Density-matrix bounds for GeH₃ as its Ge–H bonds stretch, (7e, 7o)

The model geometry is C3v, with these bond lengths in Å: each Ge–H 1.54. Angle: H1–Ge–H2 111°. From there Ge–H1, Ge–H2 and Ge–H3 are set to r = 1.3, 1.54, 1.8, 2.2, 2.6, 3.1 and 3.9 Å, the pieces moving rigidly. At each point H is the Coulomb Hamiltonian of 7 electrons in the 7 natural orbitals of a ²A′ CASSCF/cc-pVDZ solution, with 14 inner orbitals (10 a′, 4 a″) kept full. This finite model is defined by its integrals in double precision, and its lower bounds say nothing about the continuum.

Orbitals at 1.54 Å (Cs labels; main atomic weights):
1 (a′): σ(Ge–H); Ge 4s 54%, H 1s 43%
2 (a′): σ(Ge–H1); Ge 4p 42%, H1 1s 38%
3 (a″): σ(Ge–H2, Ge–H3); H2/H3 1s 57%, Ge 4p 42%
4 (a′): on Ge; Ge 4p 81%, Ge 4s 14%
5 (a′): σ*(Ge–H); H 1s 48%, Ge 4s 32%
6 (a′): σ*(Ge–H1); Ge 4p 56%, H1 1s 28%
7 (a″): σ*(Ge–H2, Ge–H3); Ge 4p 56%, H2/H3 1s 41%

E(r) is H's lowest doublet eigenvalue, in millihartree (mEh) from −2077.032 hartree. The correlation energy will mean its depth below Φ, the high-spin determinant of these orbitals with most weight in that state. How do the lower bounds hold up along this path, and what do they prove about its shape?

Energy bounds are rounded outwards (lower ones down, upper ones up). The gaps and percentages that follow come from the printed numbers.

⟨H⟩ is linear in the one- and two-electron density matrices (the moments), so its minimum under conditions that every state obeys is a lower bound, here certified in interval arithmetic. The minimizing moments are called the optimum. With annihilators a, occupations n = a†a and their total N, ⟨B†B⟩ ≥ 0 for any linear combination B of monomials aa (D), a†a† (Q) or a†a (G). For aaa (T1) or a†aa (T2), the three-electron terms cancel in ⟨B†B + BB†⟩ ≥ 0. With S_z = S = 1/2, the sum rules are ⟨X(N↑ − 4)⟩ = ⟨X(N↓ − 3)⟩ = ⟨XS₊⟩ = 0 for X = 1 or a†a.

Full CI gives the trial state Ψ (²A′), which is numerically exact, so the gaps below are the lower bounds' own slack.
r | natural occupations | weight of Φ | correlation energy | E ≤
1.3 Å | 1.99 1.98 1.98 1.00 0.02 0.01 0.01 | 0.98 | 37.6 | 41.767
1.54 Å | 1.99 1.97 1.97 1.00 0.03 0.02 0.02 | 0.96 | 46.2 | −46.292
1.8 Å | 1.98 1.95 1.95 1.00 0.06 0.04 0.04 | 0.93 | 63.0 | −14.031
2.2 Å | 1.96 1.86 1.86 1.01 0.13 0.09 0.09 | 0.82 | 106 | 87.778
2.6 Å | 1.96 1.72 1.72 1.02 0.21 0.21 0.16 | 0.65 | 161 | 163.334
3.1 Å | 1.96 1.50 1.50 1.00 0.47 0.47 0.08 | 0.44 | 242 | 211.986
3.9 Å | 1.97 1.19 1.19 1.00 0.81 0.81 0.03 | 0.21 | 371 | 230.552
At 3.1 Å and 3.9 Å, Φ is a poor reference. It may lie well above the Hartree–Fock determinant, which would make the relative gaps there look smaller.

Lower bounds, with each gap as a share of the correlation energy:
r | DQ | DQG | DQG+T1 | DQG+T1+T2
1.3 Å | −4.2 (122%) | 35.03 (18%) | 40.840 (2.5%) | 41.729 (0.10%)
1.54 Å | −87.7 (90%) | −53.36 (15%) | −47.365 (2.3%) | −46.339 (0.10%)
1.8 Å | −69.5 (88%) | −22.48 (13%) | −15.703 (2.7%) | −14.128 (0.15%)
2.2 Å | −24.7 (106%) | 75.51 (12%) | 84.04 (3.5%) | 87.437 (0.32%)
2.6 Å | −87 (155%) | 147.87 (9.6%) | 157.05 (3.9%) | 162.512 (0.51%)
3.1 Å | −151 (150%) | 198.69 (5.5%) | 206.10 (2.4%) | 211.064 (0.38%)
3.9 Å | −200 (116%) | 224.49 (1.6%) | 230.019 (0.14%) | 230.450 (0.027%)
mean seconds | 0.4 | 0.6 | 1.2 | 8.6

Next is the DQG optimum, uncertified. An eigenvalue is the least value of a condition's mean square over B with coefficients of norm 1 (– if above −10⁻⁵). At 2.6 Å, 3.1 Å and 3.9 Å another doublet is so close that the optimum may resemble a mixture of states.
r | DQG gap | largest difference from Ψ's occupations | T1 eigenvalue | T2 eigenvalue | gap closed by T1
1.3 Å | 6.737 | 0.0053 | −0.0053 | −0.0076 | 86%
1.54 Å | 7.068 | 0.0067 | −0.0070 | −0.011 | 85%
1.8 Å | 8.449 | 0.0098 | −0.011 | −0.016 | 80%
2.2 Å | 12.268 | 0.031 | −0.021 | −0.035 | 70%
2.6 Å | 15.464 | 0.069 | −0.036 | −0.066 | 59%
3.1 Å | 13.296 | 0.084 | −0.050 | −0.092 | 56%
3.9 Å | 6.062 | 0.035 | −0.061 | −0.094 | 91%

At 1.54 Å, Ψ has the leading weights |2221000⟩ 0.962, |1121110⟩ 0.0035, |1211101⟩ 0.0035 (digits are occupations of that point's natural orbitals, in order). The DQG optimum violates T1, for example on orbitals 1 [σ(Ge–H)], 4 [on Ge] and 6 [σ*(Ge–H1)]. Take B₁ = a₆↓a₄↓a₁↑ and B₂ = a₆↓a₄↓a₄↑ (braces are anticommutators).
rounded mean of | Ψ | DQG
{B₁†, B₁} = n₁↑n₄↓n₆↓ + (1−n₁↑)(1−n₄↓)(1−n₆↓) = 1 − n₁↑ − n₄↓ − n₆↓ + n₁↑n₄↓ + n₁↑n₆↓ + n₄↓n₆↓ | 0.0047 | 0.0028
{B₂†, B₂} = n₄↑n₄↓n₆↓ + (1−n₄↑)(1−n₄↓)(1−n₆↓) | 0.0023 | 0.0021
{B₁†, B₂} = [n₄↓n₆↓ − (1−n₄↓)(1−n₆↓)]a†₁↑a₄↑ = −(1 − n₄↓ − n₆↓)a†₁↑a₄↑ | 0.0027 | 0.0037
In the last column the cross term's size exceeds the Cauchy–Schwarz limit √(0.0028×0.0021) = 0.0024. For B = B₁ − B₂, ⟨B†B + BB†⟩ = 0.0028 + 0.0021 − 2×0.0037 = −0.0025, against 0.0016 in Ψ. Alone, this 2×2 block gives E ≥ −53.34, closing 0.3% of the gap.

That optimum also violates T2, for example on orbitals 1 [σ(Ge–H)], 2 [σ(Ge–H1)], 3 [σ(Ge–H2, Ge–H3)] and 4 [on Ge]. Take B₁ = a†₁↑a₃↓a₂↓ and B₂ = a†₄↑a₃↓a₂↓.
rounded mean of | Ψ | DQG
{B₁†, B₁} = (1−n₁↑)n₂↓n₃↓ + n₁↑(1−n₂↓)(1−n₃↓) = n₁↑ − n₁↑n₂↓ − n₁↑n₃↓ + n₂↓n₃↓ | 0.0024 | 0.0023
{B₂†, B₂} = n₂↓n₃↓(1−n₄↑) + (1−n₂↓)(1−n₃↓)n₄↑ | 0.0011 | 0.0015
{B₁†, B₂} = −[n₂↓n₃↓ − (1−n₂↓)(1−n₃↓)]a†₄↑a₁↑ = (1 − n₂↓ − n₃↓)a†₄↑a₁↑ | 0.0007 | 0.0026
In the last column the cross term's size exceeds the Cauchy–Schwarz limit √(0.0023×0.0015) = 0.0019. For B = B₁ − B₂, ⟨B†B + BB†⟩ = 0.0023 + 0.0015 − 2×0.0026 = −0.0014, against 0.0021 in Ψ. Alone, this 2×2 block gains next to nothing.

At 2.6 Å, where the DQG gap is largest in mEh, Ψ has the leading weights |2221000⟩ 0.655, |2121100⟩ 0.036, |2211010⟩ 0.036. The DQG optimum violates T1, for example on orbitals 2 [σ(Ge–H1)], 3 [σ(Ge–H2, Ge–H3)], 4 [σ*(Ge–H)], 5 [σ*(Ge–H1)] and 6 [σ*(Ge–H2, Ge–H3)]. Take B₁ = a₆↑a₄↑a₃↑ and B₂ = a₅↑a₄↑a₂↑.
rounded mean of | Ψ | DQG
{B₁†, B₁} = n₃↑n₄↑n₆↑ + (1−n₃↑)(1−n₄↑)(1−n₆↑) = 1 − n₃↑ − n₄↑ − n₆↑ + n₃↑n₄↑ + n₃↑n₆↑ + n₄↑n₆↑ | 0.018 | −0.001
{B₂†, B₂} = n₂↑n₄↑n₅↑ + (1−n₂↑)(1−n₄↑)(1−n₅↑) | 0.018 | −0.001
{B₁†, B₂} = [n₄↑ + (1−n₄↑)]a†₃↑a†₆↑a₅↑a₂↑ = a†₃↑a†₆↑a₅↑a₂↑ | 0.015 | 0.010
The last column's −0.001 for B₁ is already impossible, and the cross term makes it worse. For B = B₁ − B₂, ⟨B†B + BB†⟩ = −0.001 − 0.001 − 2×0.010 = −0.022, against 0.006 in Ψ. Alone, this 2×2 block gives E ≥ 147.89, closing 0.1% of the gap.

That optimum also violates T2, for example on orbitals 2 [σ(Ge–H1)], 3 [σ(Ge–H2, Ge–H3)], 4 [σ*(Ge–H)], 5 [σ*(Ge–H1)] and 6 [σ*(Ge–H2, Ge–H3)]. Take B₁ = a†₄↓a₅↑a₃↓ and B₂ = a†₆↓a₅↑a₂↓.
rounded mean of | Ψ | DQG
{B₁†, B₁} = n₃↓(1−n₄↓)n₅↑ + (1−n₃↓)n₄↓(1−n₅↑) = n₄↓ − n₃↓n₄↓ + n₃↓n₅↑ − n₄↓n₅↑ | 0.108 | 0.116
{B₂†, B₂} = n₂↓n₅↑(1−n₆↓) + (1−n₂↓)(1−n₅↑)n₆↓ | 0.033 | −0.001
{B₁†, B₂} = −[n₅↑ + (1−n₅↑)]a†₃↓a†₆↓a₄↓a₂↓ = −a†₃↓a†₆↓a₄↓a₂↓ | −0.023 | −0.023
The last column's −0.001 for B₂ is already impossible, and the cross term makes it worse. For B = B₁ + 3B₂, ⟨B†B + BB†⟩ = 0.116 − 9×0.001 − 6×0.023 = −0.031, against 0.267 in Ψ. Alone, this 2×2 block gains next to nothing.

At 3.9 Å, Ψ has the leading weights |2221000⟩ 0.213, |2111110⟩ 0.140, |2021200⟩ 0.117. The DQG optimum violates T2, for example on orbitals 1 [Ge 4s], 2 [σ(Ge–H1)], 5 [σ*(Ge–H1)] and 7 [Ge 4p]. Take B₁ = a†₅↑a₇↑a₁↓ and B₂ = a†₂↓a₇↓a₁↓.
rounded mean of | Ψ | DQG
{B₁†, B₁} = n₁↓(1−n₅↑)n₇↑ + (1−n₁↓)n₅↑(1−n₇↑) = n₅↑ − n₁↓n₅↑ + n₁↓n₇↑ − n₅↑n₇↑ | 0.000 | 0.004
{B₂†, B₂} = n₁↓(1−n₂↓)n₇↓ + (1−n₁↓)n₂↓(1−n₇↓) | 0.000 | −0.003
{B₁†, B₂} = −[n₁↓ + (1−n₁↓)]a†₂↓a†₇↑a₇↓a₅↑ = −a†₂↓a†₇↑a₇↓a₅↑ | 0.000 | −0.010
The last column's −0.003 for B₂ is already impossible, and the cross term makes it worse. For B = B₁ + B₂, ⟨B†B + BB†⟩ = 0.004 − 0.003 − 2×0.010 = −0.019, against 0.000 in Ψ. Alone, this 2×2 block gains next to nothing.

One point's lower bound and another's upper bound enclose E(3.9 Å) − E(1.54 Å), which the trial energies put at 276.844.
conditions | at least | at most | width over that
DQG | 224.49 − (−46.292) = 270.782 | 230.552 − (−53.36) = 283.912 | 4.7%
DQG+T1 | 230.019 − (−46.292) = 276.311 | 230.552 − (−47.365) = 277.917 | 0.58%
DQG+T1+T2 | 230.450 − (−46.292) = 276.742 | 230.552 − (−46.339) = 276.891 | 0.054%
DQG proves that 1.54 Å is the lowest of these points in this orbital space, whereas DQ cannot rule out 1.8 Å, 2.6 Å, 3.1 Å or 3.9 Å.